An electron in a disc with a magnetic field and a flux line: local-energy bounds

In effective atomic units, H = ½(−i∇ + A)² acts in the 2D continuum region r < 3, with ψ = 0 at r = 3. The vector potential A_φ = ½r + 0.5/r describes a uniform field B = 1 and a line of 0.5 flux quanta at the centre. States go as e^(imφ). The wave function is regular at r = 0. Bound E, the lowest level with m = 0, from both sides. Levels are counted within that sector.

Bounds, including intermediate ones, are rounded outwards (lower ones down, upper ones up). Gaps and shortfalls come from the printed numbers.

Here ½(m/r + A_φ)² = 0.125/r² + 0.25 + 0.125r², so the kinetic energy has angular momentum 1/2. Since 0.25 + 0.125r² ≥ 0.25, and the lowest level without it is at least 0.5483, E ≥ 0.7983.

Put r = 3x and write the radial function as r^(1/2) f(x). On 0 < x < 1,
  Hf = [−4x f″ − 8f′ + (18x + 81x³)f]/(72x).
The boundary condition is f(1) = 0. If f > 0 inside, E lies between the extremes of the local energy e = Hf/f (Barta). For e to stay finite, f needs f′(0) = 0 and f″(1) = −2f′(1).

For f = a₀ + a₁x + a₂x² + a₃x³ that means a₁ = 0, a₀ + a₁ + a₂ + a₃ = 0 and a₁ + 3a₂ + 6a₃ = 0, so f = 1 − 2x² + x³ = (1 − x)(1 + x − x²). Then e = (22 + 6x + 21x² + 27x³ − 27x⁴)/(24 + 24x − 24x²), which is least near x = 0.16 and greatest at x = 1, so 0.86 ≤ E ≤ 49/24.

Degree 4 allows:
  f = (1 − x)(3 + 3x − 7x² + 3x³) = 3 − 10x² + 10x³ − 3x⁴,
  f′ = −20x + 30x² − 12x³,
  f″ = −20 + 60x − 36x²,
  72x·Hf = 294x − 480x² + 303x³ + 180x⁴ − 864x⁵ + 810x⁶ − 243x⁷,
  e = (98 − 62x + 39x² + 99x³ − 189x⁴ + 81x⁵)/(72 + 72x − 168x² + 72x³).
Expand both polynomials in x^j(1 − x)^(5 − j):
j | numerator | denominator | ratio
0 | 98 | 72 | 1.361
1 | 428 | 432 | 0.991
2 | 771 | 840 | 0.918
3 | 824 | 720 | 1.144
4 | 368 | 288 | 1.278
5 | 66 | 48 | 1.375
The denominators are positive, so f has no other zero and e is a weighted mean of the ratios. Rows 2 and 5, rounded outwards, prove 0.917 ≤ E ≤ 1.375. Subdivision sharpens that to 1.039 ≤ E ≤ 1.375, with e least near x = 0.37.

Degree 9 does better:
  f = (1 − x)(23 + 23x − 35x² − 34x³ + 26x⁴ + 54x⁵ − 64x⁶ + 23x⁷ − 2x⁸) = 23 − 58x² + x³ + 60x⁴ + 28x⁵ − 118x⁶ + 87x⁷ − 25x⁸ + 2x⁹,
  f′ = −116x + 3x² + 240x³ + 140x⁴ − 708x⁵ + 609x⁶ − 200x⁷ + 18x⁸,
  f″ = −116 + 6x + 720x² + 560x³ − 3540x⁴ + 3654x⁵ − 1400x⁶ + 144x⁷,
  72x·Hf = 1806x − 48x² − 3981x³ − 3342x⁴ + 16206x⁵ − 18903x⁶ + 9936x⁷ + 3114x⁸ − 10008x⁹ + 7083x¹⁰ − 2025x¹¹ + 162x¹²,
  e = (602 + 586x − 741x² − 1855x³ + 3547x⁴ − 2754x⁵ + 558x⁶ + 1596x⁷ − 1740x⁸ + 621x⁹ − 54x¹⁰)/(552 + 552x − 840x² − 816x³ + 624x⁴ + 1296x⁵ − 1536x⁶ + 552x⁷ − 48x⁸).
Expand both polynomials in x^j(1 − x)^(10 − j):
j | numerator | denominator | ratio
0 | 602 | 552 | 1.0906
1 | 6606 | 6072 | 1.0879
2 | 31623 | 28968 | 1.0917
3 | 85553 | 78576 | 1.0888
4 | 145458 | 133680 | 1.0881
5 | 163617 | 149520 | 1.0943
6 | 123454 | 112416 | 1.0982
7 | 62271 | 56856 | 1.0952
8 | 20544 | 18768 | 1.0946
9 | 4054 | 3696 | 1.0969
10 | 366 | 336 | 1.0893
Rows 1 and 6 prove 1.0879 ≤ E ≤ 1.0982. Subdivision sharpens that to 1.0892 ≤ E ≤ 1.0954, with e least at x = 1.

The next level in the sector is Δ ≈ 1.72 higher. Polynomials fitted to flatten e about a numerical solution's energy, checked exactly, give:
degree | lower | upper | gap/Δ | seconds
5 | 1.02 | 1.18 | 0.093 | 0.009
7 | 1.086 | 1.099 | 0.0076 | 0.01
9 | 1.09203 | 1.09247 | 2.6e-4 | 0.02
11 | 1.092244 | 1.092259 | 8.7e-6 | 0.03
14 | 1.092251483 | 1.092251562 | 4.6e-8 | 0.03

At E ≈ 1.092 the eigenfunction's series begins 1 − 2.53x² + 2.93x⁴, and f/23 begins 1 − 2.52x² + 0.0435x³ + 2.61x⁴ + 1.22x⁵. The printed f of degree 9 has ⟨r⟩ ≈ 1.376, against 1.375 for the eigenfunction (both uncertified). Its bounds are 0.0036 Δ apart, while its mean energy is only 1.2e-6 Δ above E (from unrounded values). The comparison bound falls short of the best upper bound by 0.17 Δ (potential's minimum).

The sector's lowest level of H + gr² is concave in g, with slope ⟨r²⟩. Local-energy bounds put it above 1.0944207 at g = 0.001, above 1.0900795 at g = −0.001 and below 1.0922516 at g = 0. The two chords give 2.1691 ≤ ⟨r²⟩ ≤ 2.1721.